Seven quantum particles joined as a network of 8 bonds: bounds from springs

Seven distinguishable particles of mass 1 move in the three-dimensional continuum at zero total momentum. They are bonded along 12, 13, 14, 16, 26, 27, 35, 45, and H = Σpᵢ²/2mᵢ + Σ_bonds v(r), with ħ = 1. Bound the ground-state energy E for v = −1/r and v = r⁶.

Bounds are rounded outwards (lower ones down, upper ones up), and the constants in their formulas in the safe direction. Percentages come from the printed numbers.

If the kinetic energy is at least Σap², with each p conjugate to its bond, then E is at least the sum of the lowest levels e(a) of ap² + v. The naive split divides each particle's 1/2m equally among its bonds. Any springs kr²/2 on the bonds give a split that wastes nothing: if their ground state has ⟨r²⟩ = (3/2)D on a bond, then a = kD²/2 and p = Σₗ⟨rₗ·r⟩pₗ/⟨r²⟩ (optimized Hall–Post). In the tables D, a and e are rounded down in turn, and sums count each bond of a row. For k = 1 the normal modes' z = ω² solve (z − 2)(z − 3)(z⁴ − 11z³ + 38z² − 44z + 14) = 0, and are 0.514, 1.34, 2, 3, 3.84, 5.31, so Σω = ΣD ≈ 9.28.
bonds | naive a | D | a
12 | 1/8 + 1/6 = 7/24 | 1.05176 | 0.55309
13, 14 | 1/8 + 1/4 = 3/8 | 1.14080 | 0.65071
16 | 1/8 + 1/4 = 3/8 | 1.09335 | 0.59770
26 | 1/6 + 1/4 = 5/12 | 1.12148 | 0.62885
27 | 1/6 + 1/2 = 2/3 | 1.32620 | 0.87940
35, 45 | 1/4 + 1/4 = 1/2 | 1.20424 | 0.72509

For v = −1/r, scaling gives e(a) = −0.25/a. The best springs obey k ∝ 1/D^(3/2), solved by iteration (0.06 s) and rounded.
bond | naive e | e at k = 1 | tuned k | D | a | e
12 | −0.8572 | −0.4521 | 1 | 1.0949 | 0.5994 | −0.4171
13 (×2) | −0.6667 | −0.3842 | 0.74 | 1.3355 | 0.6599 | −0.3789
16 | −0.6667 | −0.4183 | 0.95 | 1.1340 | 0.6108 | −0.4093
26 | −0.6000 | −0.3976 | 0.88 | 1.1895 | 0.6225 | −0.4017
27 | −0.3750 | −0.2843 | 0.38 | 2.0837 | 0.8249 | −0.3031
35 (×2) | −0.5000 | −0.3448 | 0.62 | 1.5067 | 0.7037 | −0.3553
Summing over bonds gives E ≥ −4.8323 (naive), −3.0103 (k = 1) and −2.9996 (tuned k). Parabolas α + 0.0512 kr²/2 that touch v lie above it, so envelope theory gives Σα + (3/2)Σω ≤ −3.9992 + 11.7838 × √0.0512, and E ≤ −1.3328. A Gaussian with variances sD has ⟨H⟩ ≤ 2.9460/s − 5.4769/√s, so E ≤ −2.5455 at s = 1.16. Write it as exp(−ρ²/4s). Any function of this hyperradius ρ sees at most −0.65467∇² − 22.252/ρ in 18 dimensions, the operator that reproduces those terms, so E ≤ −2.6170.
Thus −2.9996 ≤ E ≤ −2.6170. Relative to the best upper bound, the three splits fall short by 85%, 15% and 15%, and the envelope misses by 49%. Tuning the springs closes 3% of the gap left at k = 1.

For v = r⁶, scaling gives e(a) ≥ 4.33859 a^(3/4). The best springs obey k ∝ D², solved by iteration (0.07 s) and rounded.
bond | naive e | e at k = 1 | tuned k | D | a | e
12 | 1.721 | 2.7825 | 0.77 | 1.17299 | 0.52972 | 2.6939
13 (×2) | 2.079 | 3.1433 | 0.85 | 1.23248 | 0.64557 | 3.1246
16 | 2.079 | 2.9492 | 0.82 | 1.20722 | 0.59752 | 2.9485
26 | 2.250 | 3.0637 | 0.85 | 1.22541 | 0.63819 | 3.0978
27 | 3.200 | 3.9399 | 1 | 1.33513 | 0.89128 | 3.9797
35 (×2) | 2.579 | 3.4091 | 0.91 | 1.26934 | 0.73310 | 3.4373
Summing over bonds gives E ≥ 18.566 (naive), 25.8401 (k = 1) and 25.8437 (tuned k). Parabolas α + 4.9 kr²/2 that touch v lie below it, so envelope theory gives Σα + (3/2)Σω ≥ −9.603 + 13.012 × √4.9, and E ≥ 19.200. A Gaussian with variances sD has ⟨H⟩ ≤ 3.2533/s + 1620.0 s³, so E ≤ 26.968 at s = 0.161. Functions of its hyperradius see at most −0.72296∇² + 0.20455 ρ⁶ in 18 dimensions, so E ≤ 26.642.
Thus 25.8437 ≤ E ≤ 26.642. Relative to the best upper bound, the three splits fall short by 30%, 3.0% and 3.0%, and the envelope misses by 28%. Tuning the springs closes under 1% of the gap left at k = 1.